First hole band in a continuum model of twisted bilayer MoTe₂ at 4.5°

Take a moiré period of 4.5 nm and a mass of 0.6 mₑ, rounded so that a wave p = (h, j), in reciprocal vectors 60° apart, costs 165|p|² = 165(h² + hj + j²) meV. Summing over g = (1, 0), (−1, 1), (0, −1), and with illustrative couplings, one valley's holes see −22 Σ cos(g·r + 90°) in layer 1 and −22 Σ cos(g·r − 90°) in layer 2. Tunnelling out of layer 2 multiplies by −24 Σ exp(iq·r), over q = (−1/3, −1/3), (2/3, −1/3), (−1/3, 2/3). Bloch vector k has p = k + G + K in layer 1 and k + G − K in layer 2, with K = (1/3, 1/3). G is any reciprocal vector. With bands E₁(k) ≤ E₂(k) ≤ …, bound the first one's width W and the gap Δ = min E₂ − max E₁, and test whether the band is topological.

Bounds not marked as approximate are rounded outwards (lower ones down, upper ones up), scaled squared distances up and margins down. Percentages and bounds on W and Δ come from the printed numbers.

The potential is at least −57.2 and the tunnelling at most 72 in norm, so H ≥ 165|p|² − 129.2. Using that on the waves beyond a cutoff, in the Schur complement, gives a lower matrix to set against Ritz's. At Γ and ±K, combine each wave with its turns by 120°, which takes (1, 0) to (−1, 1), and by 240°, weighted by 1, ωᵐ and ω²ᵐ, with ω = exp(2πi/3). H conserves this rotation index m, and the waves with |p|² ≤ 1/3 give these small matrices:

k | m | layer: diagonal entry | size of coupling | lowest level ≤ | with more waves
Γ | 0 | 1: 55 − 22 cos 90° = 55; 2: 55 − 22 cos 90° = 55 | 48 | 7.0 | [3.8, 3.9]
Γ | 1 | 1: 55 − 22 cos 210° ≈ 74.05; 2: 55 − 22 cos 210° ≈ 74.05 | 24 | 50.1 | [39.2, 39.3]
Γ | 2 | 1: 55 − 22 cos 330° ≈ 35.95; 2: 55 − 22 cos 330° ≈ 35.95 | 24 | 12.0 | [11.2, 11.3]
K | 0 | 1: 55 − 22 cos 90° = 55; 2: 0 | 24√3 | −22.3 | [−26.4, −26.3]
K | 1 | 1: 55 − 22 cos 330° ≈ 35.95 | – | 36.0 | [26.2, 26.3]
K | 2 | 1: 55 − 22 cos 210° ≈ 74.05 | – | 74.1 | [57.5, 57.6]

Inversion with the layers swapped gives −K the levels of K, with the same m. In the whole zone |k| ≤ 1/√3, and one lower matrix serves for all levels below 28 if the omitted waves lie higher:

waves | omitted waves at least | upper − lower for E₁ and E₂ at the corners
24 | 165(√(13/3) − 1/√3)² − 129.2 ≈ 244 | up to about 0.42
42 | 165(√(19/3) − 1/√3)² − 129.2 ≈ 491 | up to about 0.0038

The symmetry k → −k, the rotations and a mirror with complex conjugation leave 1/12 of the zone, a triangle with corners Γ = (0, 0), M = (1/2, 0) and K = (1/3, 1/3). Cut it into cells, and let μ ≤ E₁ be the lower matrix's least eigenvalue. For any point c, μ − 165|k − c|² is concave in k, so its least value at the corners bounds the whole cell. With rounded entries, four triangles give E₁ ≥ −27.3:

corners | μ there | c | 165 × squared distance to c | least difference
Γ, M, (1/6, 1/6) | 3.8, −23.1, −17.6 | (0.4, 0.03) | 28.6, 1.4, 6.9 | −24.8
(1/6, 1/6), (1/3, 1/12), K | −17.6, −21.6, −26.4 | (0.33, 0.27) | 9.0, 5.7, 0.7 | −27.3
(1/3, 1/12), (5/12, 1/6), K | −21.6, −24.8, −26.4 | (0.33, 0.27) | 5.7, 1.6, 0.7 | −27.3
(1/3, 1/12), M, (5/12, 1/6) | −21.6, −23.1, −24.8 | (0.44, 0.12) | 2.8, 1.8, 0.3 | −25.1

From above, freeze each cell's lowest state at its centre. Its energy is convex in k, so the corners prove E₁ ≤ 8.4:

corners | frozen state's energy there
Γ, (1/4, 0), (1/12, 1/12) | 8.4, −12.8, −5.7
(1/12, 1/12), (1/4, 0), (1/6, 1/6) | −5.9, −12.6, −16.4
(1/6, 1/6), M, K | −15.9, −18.3, −23.7
(1/4, 0), M, (1/6, 1/6) | −13.8, −21.4, −14.4

E₂ is bounded from below like E₁, after adding to the lower matrix a large multiple of the projector on the centre's lowest state, which has rank one. Conversely, E₁ ≤ −26.332 at K, E₁ ≥ 3.829 at Γ and E₂ ≤ 11.210 at Γ, so Δ ≤ 7.381 and W ≥ 30.161. The slack is the distance to that, as a share of it. Now bisect the worst cell repeatedly, each half keeping its parent's bound if that is better. Here the corner values and distances aren't rounded.

triangles, at most | min E₁ ≥ | max E₁ ≤ | min E₂ ≥ | W ≤ | slack | time
4 | −27.1 | 8.4 | 8.8 | 35.5 | 18% | 72 ms
16 | −26.343 | 3.836 | 11.199 | 30.179 | 0.060% | 0.3 s

So 30.161 ≤ W ≤ 30.179 and 7.363 ≤ Δ ≤ 7.381 meV. The band is isolated, with Δ/W ≥ 0.24, and has m = 0, 0 and 0 at Γ, K and −K. Up to sign, their sum is the Chern number modulo 3, so that is a multiple of 3, perhaps zero.

As the tunnelling varies from its 24 meV, these are the lowest state's m and the least margin by which it lies below the next:

tunnelling | Γ | K | −K
2 | 2, by 3.1 | 0, by 37 | 0, by 37
5 | 2, by 7.8 | 0, by 38 | 0, by 38
12 | 2, by 6.6 | 0, by 42 | 0, by 42
30 | 0, by 14 | 0, by 58 | 0, by 58

So bands 1 and 2 touch at Γ between 12 and 30.